Ground-state bootstrap of a chain of double wells

On the whole of ℝ³, with ħ = 1, H = ½(p_x² + p_y² + p_z²) + V and
  V = −(x² + y² + z²) + (x⁴ + y⁴ + z⁴) + [(x² − y²)² + (y² − z²)²].
Bound the ground energy E₀ on both sides.

Bounds, including derived ones, are rounded outwards (lower ones down, upper ones up). Widths and growth factors come from the printed numbers, and keep two significant digits.

Expanded, V = 2x⁴ − 2x²y² + 3y⁴ − 2y²z² + 2z⁴ − x² − y² − z². The ground state is invariant under z → −z, y → −y, x → −x and (x, z) → (z, x). The partial derivatives of V are
  V_x = 8x³ − 4xy² − 2x
  V_y = −4x²y + 12y³ − 4yz² − 2y
  V_z = −4y²z + 8z³ − 2z
Stationarity, ⟨[H, O]⟩ = 0, gives
  O = xp_x: ⟨p_x²⟩ = 8⟨x⁴⟩ − 4⟨x²y²⟩ − 2⟨x²⟩
  O = yp_y: ⟨p_y²⟩ = −4⟨x²y²⟩ + 12⟨y⁴⟩ − 4⟨y²z²⟩ − 2⟨y²⟩
So E₀ = ⟨ε⟩, with ε = 6x⁴ − 6x²y² + 9y⁴ − 6y²z² + 6z⁴ − 2x² − 2y² − 2z².

Every state has ⟨O†O⟩ ≥ 0, and the ground state also has ⟨O†[H, O]⟩ ≥ 0, as O cannot lower its energy. For O = ∂_x + W, with a polynomial W, these are ⟨P⟩ ≥ 0 and ⟨N⟩ ≥ 0, where
  P = xV_x + W² − W_x, N = ½V_xx − 2WV_x + 0.5|∇W|², and likewise in the other variables.

From below:
  O = ∂_x + 0.8x: P₁ = 8x⁴ − 4x²y² − 1.36x² − 0.8
  O = ∂_y + 0.8y: P₂ = −4x²y² + 12y⁴ − 4y²z² − 1.36y² − 0.8
  O = ∂_z + 0.8z: P₃ = −4y²z² + 8z⁴ − 1.36z² − 0.8
  ε − 0.5P₁ − 0.5P₂ − 0.5P₃ = 2x⁴ − 2x²y² + 3y⁴ − 2y²z² + 2z⁴ − 1.32x² − 1.32y² − 1.32z² + 1.2
This equals −0.2 + vᵀGv, where the positive pivots of G's Gaussian elimination show that it is a sum of squares:
  v = (z², y², x², 1), G = [2, −1, 0, −0.66; −1, 3, −1, −0.66; 0, −1, 2, −0.66; −0.66, −0.66, −0.66, 1.4], pivots ≈ 2.0, 2.5, 1.6, 0.093
Hence E₀ ≥ −0.2.

From above:
  O = ∂_x + 4.3x: N₄ = −68.8x⁴ + 34.4x²y² + 29.2x² − 2y² + 8.245
  O = ∂_y + 5.3y: N₅ = 42.4x²y² − 127.2y⁴ + 42.4y²z² − 2x² + 39.2y² − 2z² + 13.045
  O = ∂_z + 4.3z: N₆ = 34.4y²z² − 68.8z⁴ − 2y² + 29.2z² + 8.245
  −ε − 0.1N₄ − 0.08N₅ − 0.1N₆ = 0.88x⁴ − 0.832x²y² + 1.176y⁴ − 0.832y²z² + 0.88z⁴ − 0.76x² − 0.736y² − 0.76z² − 2.6926
This equals −3.8 + vᵀGv:
  v = (z², y², x², 1), G = [0.88, −0.416, 0, −0.38; −0.416, 1.176, −0.416, −0.368; 0, −0.416, 0.88, −0.38; −0.38, −0.368, −0.38, 1.1074], pivots ≈ 0.88, 0.98, 0.70, 0.10
Hence E₀ ≤ 3.8.

Give weight 1 to x, y and z and weight 2 to each momentum. Both conditions, for all O up to a total weight, and stationarity, for products of two such O, form a semidefinite program in the moments. Its least and greatest ⟨H⟩ bound E₀, and its duals are checked exactly. The width between the bounds is relative to the zero-point energy, E₀ − min V ≈ 2.39.

constraints | free moments | lower | upper | width | seconds
⟨V⟩ with position moments only | 6 | −0.7501 | none | — | 0.02
weight 2, without ⟨O†[H, O]⟩ ≥ 0 | 6 | −0.11 | none | — | 0.03
weight 2 (13 operators) | 6 | −0.11 | 3.67 | 1.6 | 0.05
weight 3 (32 operators) | 14 | 1.608 | 2.05 | 0.18 | 0.1
weight 4 (71 operators) | 27 | 1.64361 | 1.666 | 0.0094 | 0.3
weight 5 (140 operators) | 49 | 1.644461 | 1.64469 | 9.6×10⁻⁵ | 0.9
weight 6 (259 operators) | 81 | 1.64448272 | 1.6444847 | 8.3×10⁻⁷ | 4
weight 7 (448 operators) | 131 | 1.64448305 | 1.64448308 | 1.3×10⁻⁸ | 30

Trial states give E₀ ≤ 1.660 (Hartree product) and E₀ ≤ 1.64448310 (24 oscillator states a variable). The bootstrap's upper bound passes the first at weight 5.

With constraints left out at weight 5, each bound's distance from the opposite end of the best interval, [1.64448305, 1.64448308], grows by the factor in brackets:

restriction | lower | upper
no product of two momenta | 1.64392 (×26) | 1.6501 (×27)
no O above weight 2 mixes three variables | 1.644453 (×1.4) | 1.64477 (×1.4)
⟨O†[H, O]⟩ ≥ 0 only to weight 4, stationarity kept | 1.64361 (×40) | 1.666 (×100)
⟨O†O⟩ only to weight 4 | 1.644416 (×3.0) | 1.6490 (×22)
no O of weight 5 acts on y | 1.64381 (×30) | 1.656 (×56)

The same constraints bound other means. The further columns are uncertified.

mean of | certified at weight 5 | a loose optimum at weight 2, without ⟨O†[H, O]⟩ ≥ 0 | Hartree product state
x² | [0.30465, 0.30474] | 0.6486 | 0.30
y² | [0.27640, 0.27650] | 0.65 | 0.27
x²y² | [0.09245, 0.09256] | 0.42 | 0.082
x²z² | [0.09372, 0.09387] | 0.42 | 0.091
x⁴ | [0.23385, 0.23393] | 0.4207 | 0.23
p_x² | [0.89169, 0.89181] | 0.39 | 0.90

The loose optimum has ⟨x⁴⟩/⟨x²⟩² = 1.00, as if |x| took a single value, while the true ratio is in [2.518, 2.521]. The covariance of x² and y² is in [0.00818, 0.00836], so they are correlated. The variance of y is at least 0.276, so the dipole sum rule makes its polarizability at least 4 × 0.276² ≥ 0.304.